The first heavy-hole miniband of a GaAs/AlGaAs superlattice with five layers in 11.2 nm

At zero in-plane momentum, a heavy hole's envelope u(z) has H = −(d/dz) p (d/dz) + V, with p = (38.1/m) meV nm² for a relative mass m. These model layers repeat without end:

layer | material | d (nm) | V (meV) | m
1 | Al0.3Ga0.7As | 1 | 150 | 0.38
2 | GaAs | 4 | 0 | 0.35
3 | Al0.4Ga0.6As | 1.5 | 200 | 0.39
4 | GaAs | 3.5 | 0 | 0.35
5 | Al0.1Ga0.9As | 1.2 | 50 | 0.36

Enclose miniband 1 for all Bloch vectors, in meV.

All bounds are rounded outwards (lower ones down, upper ones up). Widths, gaps and percentages come from the printed bounds.

A free (Neumann) cut lets u jump, so it can only lower the levels. A hard (Dirichlet) one forces u = 0, and can only raise them. Neither leaves any dependence on the Bloch vector. Cutting all five interfaces leaves boxes with levels V + p(jπ/d)², from j = 0 if free and j = 1 if hard. Here p ≈ 100.3, 108.857, 97.7, 108.857, 105.8 and pπ²/d² ≈ 990, 67.1, 429, 87.7, 725. Rounded outwards, the free levels start 0, 0 and the hard ones 68, 88.

Cutting through the middles of layers 1 and 3 leaves two wells.

between layers | lowest free levels ≥ | lowest hard levels ≤
1 and 3 | 24.9, 102.6 | 41.3
3 and 1 | 28.4 | 37.1, 142.1

Sorted, these put miniband 1 in [24.9, 37.1] and miniband 2 above 28.4, which doesn't separate them.

Each level is certified by a count. A layer's solution with end values u and w gives ⟨H − E⟩ = a(u² + w²) − 2buw, where q = √(|E − V|/p), a = pq cot qd and b = pq/sin qd (hyperbolic if E < V). Adding these forms gives an exact Schur complement, a cyclic matrix in which neighbouring interfaces couple by −b (the last by +b if u is antiperiodic). So the levels below E number Σ ⌊qd/π⌋, over layers with E > V, plus that matrix's negative pivots (Wittrick–Williams).

By Floquet theory the bottom of miniband 1 is the first periodic level. At E = 27.1, with p and q unrounded in the later columns:

layer | E − V | q | qd | a | b
1 | −122.9 | 1.1071 | 1.107 | 138.23 | 82.37
2 | 27.1 | 0.4989 | 1.996 | −24.58 | 59.62
3 | −172.9 | 1.3304 | 1.996 | 134.86 | 36.00
4 | 27.1 | 0.4989 | 1.746 | −9.63 | 55.16
5 | −22.9 | 0.4652 | 0.558 | 97.17 | 83.78

From the interface before layer 1, the diagonal is 235.40, 113.65, 110.28, 125.23, 87.54 and the corner entry −83.78. These rounded entries have pivots 235, 84.8, 68.4, 106, 0.38, of the same signs as the exact ones, so the count is 0 + 0 = 0 and the bottom is above 27.1.

The top of miniband 1 is the first antiperiodic level. At E = 30.8:

layer | E − V | q | qd | a | b
1 | −119.2 | 1.0904 | 1.090 | 137.17 | 82.84
2 | 30.8 | 0.5319 | 2.128 | −36.05 | 68.21
3 | −169.2 | 1.3160 | 1.974 | 133.63 | 36.42
4 | 30.8 | 0.5319 | 1.862 | −17.34 | 60.44
5 | −19.2 | 0.4259 | 0.511 | 95.74 | 84.47

From the interface before layer 1, the diagonal is 232.91, 101.12, 97.58, 116.29, 78.40 and the corner entry 84.47. These rounded entries have pivots 233, 71.7, 32.7, 75.7, −0.65, of the same signs as the exact ones, so the count is 0 + 1 = 1 and the top is below 30.8.

Bisecting on the same count gives the levels for each choice of cut:

cut at | bottom ≥ | top ≤ | excess over the last row's width | time
every interface | 0 | 68 | 1784% | –
every barrier | 24.9 | 37.1 | 238% | 0.2 s
middle of layer 1 only | 25.94 | 33.33 | 105% | 92 ms on average
middle of layer 2 only | 26.53 | 32.14 | 55% | –
middle of layer 3 only | 27.13 | 30.74 | none to these digits | –
middle of layer 4 only | 24.38 | 31.89 | 108% | –
middle of layer 5 only | 21.0 | 32.7 | 224% | –
no cut | 27.13 | 30.74 | – | 70 ms

The free cut in layer 1 loses about 1.2 at the bottom. Adding γu² just after it and subtracting γu² just before it changes nothing in the uncut crystal, but makes the bound 26.79 at γ = 12, 27.13 at γ = 25 and 25.63 at γ = 49 meV nm. These γ are chosen from the uncut crystal's edge state, as about half, once and twice its p(du/dz)/u ≈ 24.6 there.

With no cut, the bottom is also at most 27.14 and the top at least 30.73, so the width lies in [3.59, 3.61]. Miniband 2 starts in [33.47, 33.48], so the gap above lies in [2.73, 2.75].